An organic radical with 8 nuclei, in a field

An electron spin 1/2 has H = 20 Sᶻ + Σ A S·I (model values, MHz) with 1 × ¹³C (I = 1/2, A = 24), 1 × ¹H (I = 1/2, A = 20) and 6 × ¹⁹F (I = 1/2, A = −4). Bound the lowest energy E at M = Sᶻ + Σ Iᶻ = −3/2, −1/2 and 3/2.

Bounds are rounded outwards (lower ones down, upper ones up), and the pieces' minima and the coefficients in Hψ/ψ are rounded down. Gains and percentages come from the printed bounds.

A star of bonds has no sign problem, so by Perron–Frobenius each group's total spin K is maximal in the lowest state, K = (1/2, 1/2, 3). Give each a piece A S·K + βSᶻ − μm, with m = Sᶻ + Kᶻ. These sum to H − μM if Σβ = 20 + 2μ, and then E ≥ μM + the sum of their minima. Their lower Breit–Rabi levels are −A/4 − μm − ½√(A²(K+½)² + 2Aβm + β²), or AK/2 ± β/2 − μm in the stretched states m = ±(K+½). With μ = 0, β = (11, 9, 0) gives E ≥ −19.201 − 15.966 − 6.000 = −41.167 at every M.

Barta's bound is E ≥ min Hψ/ψ for any ψ > 0, with the off-diagonal elements made negative. View a group as 2K qubits with n up, and take ψ = Π zⁿ. To the diagonal energy, flip-flops add −Σ|A|z(2K − n)/2 with the electron up, and −Σ|A|n/(2z) with it down.

M = −3/2. The basis state Sᶻ = −1/2, Kᶻ = (1/2, 1/2, −2) gives E ≤ −(20 + 24×1/2 + 20×1/2 + 4×2)/2 = −25. With μ = −0.3 the minima are:
  A = 24, β = 11.4, at m = 0: −6 − ½√(24² + 11.4²) ≥ −19.285
  A = 20, β = 10, at m = 0: −5 − ½√(20² + 10²) ≥ −16.181
  A = −4, β = −2, at m = −3/2: 1 − 0.45 − ½√(14² − 24 + 2²) ≥ −6.084
So E ≥ −19.285 − 16.181 − 6.084 + 0.45 = −41.1. With z = (1.6, 1.6, 0.81), Hψ/ψ is at least:
  electron up, Σn = 2: −39.92 + 31.2n₁ + 26n₂ − 0.38n₃, least at (0, 0, 2): −40.68
  electron down, Σn = 3: −5 − 19.5n₁ − 16.25n₂ − 0.47n₃, least at (1, 1, 1): −41.22
So E ≥ −41.22 by Barta. Diagonalizing 8 states certifies [−31.2763, −31.2762], with ⟨Kᶻ⟩ ≈ (0.40, 0.42, −1.96).

M = −1/2. The basis state Sᶻ = −1/2, Kᶻ = (1/2, 1/2, −1) gives E ≤ −(20 + 24×1/2 + 20×1/2 + 4×1)/2 = −23. With μ = 0.3 the minima are:
  A = 24, β = 10, at m = 0: −6 − ½√(24² + 10²) ≥ −19.000
  A = 20, β = 8.6, at m = 0: −5 − ½√(20² + 8.6²) ≥ −15.886
  A = −4, β = 2, at m = 3/2: 1 − 0.45 − ½√(14² − 24 + 2²) ≥ −6.084
So E ≥ −19.000 − 15.886 − 6.084 − 0.15 = −41.12. With z = (1.5, 1.5, 1.2), Hψ/ψ is at least:
  electron up, Σn = 3: −42.4 + 30n₁ + 25n₂ + 0.4n₃, least at (0, 0, 3): −41.2
  electron down, Σn = 4: −5 − 20n₁ − 16.667n₂ + 0.333n₃, least at (1, 1, 2): −41.001
So E ≥ −41.2 by Barta. Diagonalizing 8 states certifies [−30.177, −30.176], with ⟨Kᶻ⟩ ≈ (0.38, 0.40, −0.94).

M = 3/2. The basis state Sᶻ = −1/2, Kᶻ = (1/2, 1/2, 1) gives E ≤ −(20 + 24×1/2 + 20×1/2 − 4×1)/2 = −19. With μ = 1.3 the minima are:
  A = 24, β = 7.6, at m = 0: −6 − ½√(24² + 7.6²) ≥ −18.588
  A = 20, β = 6, at m = 0: −5 − ½√(20² + 6²) ≥ −15.441
  A = −4, β = 9, at m = 3/2: 1 − 1.95 − ½√(14² − 108 + 9²) ≥ −7.450
So E ≥ −18.588 − 15.441 − 7.450 + 1.95 = −39.529. With z = (1.3, 1.3, 2.6), Hψ/ψ is at least:
  electron up, Σn = 5: −54.8 + 27.6n₁ + 23n₂ + 3.2n₃, least at (0, 0, 5): −38.8
  electron down, Σn = 6: −5 − 21.231n₁ − 17.693n₂ + 1.23n₃, least at (1, 1, 4): −39.004
So E ≥ −39.004 by Barta. Diagonalizing 8 states certifies [−27.6720, −27.6719], with ⟨Kᶻ⟩ ≈ (0.34, 0.37, 1.08).

Each bound's distance from the upper end of E's enclosure, relative to that end's gain below the basis state. The last two bounds optimize a log ψ that is quadratic in the n's:
M | gain | pieces | Barta | quadratic, lower | quadratic, upper
−3/2 | 6.2762 | 157% | 158% | −32.00 (12%) | −31.2665 (0.15%)
−1/2 | 7.176 | 153% | 154% | −30.94 (11%) | −30.162 (0.20%)
3/2 | 8.6719 | 137% | 131% | −28.25 (6.7%) | −27.6622 (0.11%)